Weighted cluster bounds for the t–J model on a branched chain with four sites per cell at n = 1/2

Spin-½ electrons move on an infinite one-dimensional lattice with sites A, B, C and D in each cell, and the operators c are projected so that no site is doubly occupied. Each cell's bonds, with the far end's cell offset in brackets, are of four types:
  α: A–B
  β: A–C
  γ: B–D
  δ: C–C(1)
Coordination numbers are 2 for A and B, 3 for C, and 1 for D.

  H = Σ_bonds [−t T_ij + J(S_i·S_j − (1/4) n_i n_j)],

with T_ij = Σ_σ (c†_iσ c_jσ + h.c.), n_i = n_i↑ + n_i↓ and S_i the spin at i. Here t = 1 and J = 0.5. There are n = 1/2 electrons per site, or 2 per cell, and e is the ground-state energy per site. How well do clusters of 2 to 10 sites bound e from below?

Bounds are rounded outwards (lower ones down, upper ones up). Gaps and percentages come from the printed numbers.

Single bonds. First write H as a sum of two-site operators h.
  α, 1 per cell (1 = A, 2 = B): h = −T_12 + 0.5 S_1·S_2 − 0.125 n_1 n_2. With N = 0 to 2 electrons the lowest levels are 0, −1 and −0.5.
  β, 1 per cell (1 = A, 2 = C): the same h as α.
  γ, 1 per cell (1 = B, 2 = D): the same h as α.
  δ, 1 per cell (1 = C, 2 = C): the same h as α.
The minima add, so e ≥ [−1 − 1 − 1 − 1]/4 = −1.0000.

Upper bounds come from trial states. Uncorrelated sites, filled at random, have energy −0.03125. A Fermi sea with one fixed spin direction on each site (a net spin of 0.25 per site) gives e ≤ −0.6224. Matrix-product states of bond dimension 16, 40 and 100 give e ≤ −0.6747, −0.6791 and −0.6794. A gap is the distance from a lower bound to −0.6794, relative to the energy −0.03125 + 0.6794 ≈ 0.6482 gained over the uncorrelated sites.

Anderson's clusters. Averaging a ground state over the lattice's symmetries keeps its energy and gives equivalent terms equal means. So if a cluster operator h has the same total coefficient, for each type of term, as one cell of H − μ Σ n_i, then 4e − 2μ = ⟨h⟩, which is at least the lowest level λ of h over all sectors of particle number and Sᶻ. Each bound has its own best μ, and a cluster's means refer to a mixture of the lowest states of h with the right density. Several clusters (I, II, …) may share h, and then their λ add. In equal sharing, each of them counts once for every symmetric copy that it has per cell. The table gives the lower bound on e when each total is shared equally, and when the shares are optimized. Sites are named by position, so B1 is site B of cell 1.
row | sites | bonds | largest sector | equal weights | optimized | gap | seconds
(a) | A0 B0 C0; A0 B0 D0; A0 C0 C1 | 1α 1β; 1α 1γ; 1β 1δ | 6 | −0.7983 | −0.7781 | 15% | 0.2
(b) | A0 B0 C0 D0; C0 A1 C1 C2 | 1α 1β 1γ; 1β 2δ | 12 | −0.7750 | −0.7640 | 13% | 0.2
(c) | A0 B0 C0 D0 C1; C0 A1 B1 C1 C2 | 1α 1β 1γ 1δ; 1α 1β 2δ | 30 | −0.7477 | −0.7287 | 7.6% | 0.2
(d) | C0 A1 B1 C1 D1 C2 | 1α 1β 1γ 2δ | 90 | −0.7201 | −0.7175 | 5.9% | <0.1
(e) | A0 C0 A1 B1 C1 D1 C2 | 1α 2β 1γ 2δ | 210 | −0.7268 | −0.7049 | 3.9% | 0.3
(f) | A0 B0 C0 A1 B1 C1 D1 C2 | 2α 2β 1γ 2δ | 560 | −0.7365 | −0.7048 | 3.9% | 0.8
(g) | C0 A1 B1 C1 D1 A2 C2 C3 | 1α 2β 1γ 3δ | 560 | −0.7195 | −0.6978 | 2.8% | 0.9
(h) | A0 B0 C0 D0 A1 B1 C1 D1 C2 | 2α 2β 2γ 2δ | 1680 | −0.7105 | −0.7017 | 3.4% | 2
(i) | A0 B0 C0 D0 A1 B1 C1 D1 A2 C2 | 2α 3β 2γ 2δ | 4200 | −0.7140 | −0.6993 | 3.1% | 22
(j) | C0 A1 B1 C1 D1 A2 B2 C2 D2 C3 | 2α 2β 2γ 3δ | 4200 | −0.7009 | −0.6900 | 1.6% | 5
With equal weights (e), (f) and (i) each lose to some smaller cluster. Optimized, (g) with 8 sites beats every equal-weight row.

Number the sites as listed, from 1. Row (b) has bonds α 12, β 13, γ 24 in I and β 23, δ 13 34 in II. Its optimized weights, at μ = −0.22, round to
  h on I = −T_12 − T_13 − T_24 + 0.5 S_1·S_2 − 0.03 S_1·S_3 + 0.5 S_2·S_4 − 0.125 n_1 n_2 − 1.945 n_1 n_3 − 0.125 n_2 n_4 + 1.08 n_1 + 0.22 n_2 + 0.87 n_3 + 0.22 n_4.
  h on II = −(T_13 + T_34)/2 + 0.53 S_2·S_3 + 0.5(S_1·S_3 + S_3·S_4)/2 + 1.82 n_2 n_3 − 0.125(n_1 n_3 + n_3 n_4)/2 − 0.86 n_2 − 0.04(n_1 + n_4)/2 − 0.61 n_3.
With 0, 1, 2, … electrons the lowest levels are about 0.00, −1.12, −1.333, −1.324, −0.31 on I; 0.00, −1.08, −1.284, −1.282, −0.28 on II. The proved minima give e ≥ [−1.3326 − 1.2843 − 0.22 × 2]/4 ≥ −0.7643. A separate certificate, not shown, has less rounded coefficients, and its own minima over all particle numbers give −0.7640.

Row (d) has bonds α 23, β 24, γ 35, δ 14 46. In its certificate, at μ = −0.16, h is the sum over rows of the coefficient times the average of the operators.
operators | equal share | mean at equal shares (uncertified) | optimized coefficient, rounded
n_i on C, total 0.16:
  n_1, n_6 | 2/3 | 0.47 | −0.11
  n_4 | 1/3 | 0.56 | 0.27
The terms that leave no choice add −T_23 − T_24 − T_35 − (T_14 + T_46)/2 + 0.5 S_2·S_3 − 0.125 n_2 n_3 + 0.5 S_2·S_4 − 0.125 n_2 n_4 + 0.5 S_3·S_5 − 0.125 n_3 n_5 + 0.5(S_1·S_4 + S_4·S_6)/2 − 0.125(n_1 n_4 + n_4 n_6)/2 + 0.16 n_2 + 0.16 n_3 + 0.16 n_5.
The levels are about 0.00, −1.50, −2.32, −2.550, −2.545, −1.99, −0.75. The proved minimum gives e ≥ [−2.5499 − 0.16 × 2]/4 ≥ −0.7175. Equal weights let ⟨n_4⟩ exceed ⟨n_1⟩ by 0.09, and the optimum brings both to about 0.50.

Reweighting (d) gains 0.0026, or 6.4% of its gap at equal weights.

The gap 0.0381 of (d) splits among the terms of H by the difference of their uncertified means:
term | coefficient per site | mean in the bound | in the best trial state | part of the gap
T_ij on α bonds | −0.25 | 0.53683 | 0.54828 | −0.0029
T_ij on γ bonds | −0.25 | 0.82070 | 0.81353 | 0.0018
T_ij on δ bonds | −0.25 | 0.61234 | 0.45387 | 0.0396
S_i·S_j on α bonds | 0.125 | −0.08238 | −0.14134 | −0.0074
S_i·S_j on β bonds | 0.125 | −0.07992 | −0.06607 | 0.0017
S_i·S_j on γ bonds | 0.125 | −0.03664 | −0.05223 | −0.0019
S_i·S_j on δ bonds | 0.125 | −0.12362 | −0.05410 | 0.0087
n_i n_j on δ bonds | −1/32 | 0.18379 | 0.22363 | −0.0012
Four smaller terms, not listed, make up −0.0004. These approximate parts add up to 0.0380.

Result: −0.6900 ≤ e ≤ −0.6794, a gap of 1.6%. The lower bound comes from row (j), by a separate certificate that is not shown. The best mean-field energy found, −0.6224, is too high by 0.0570 to 0.0676.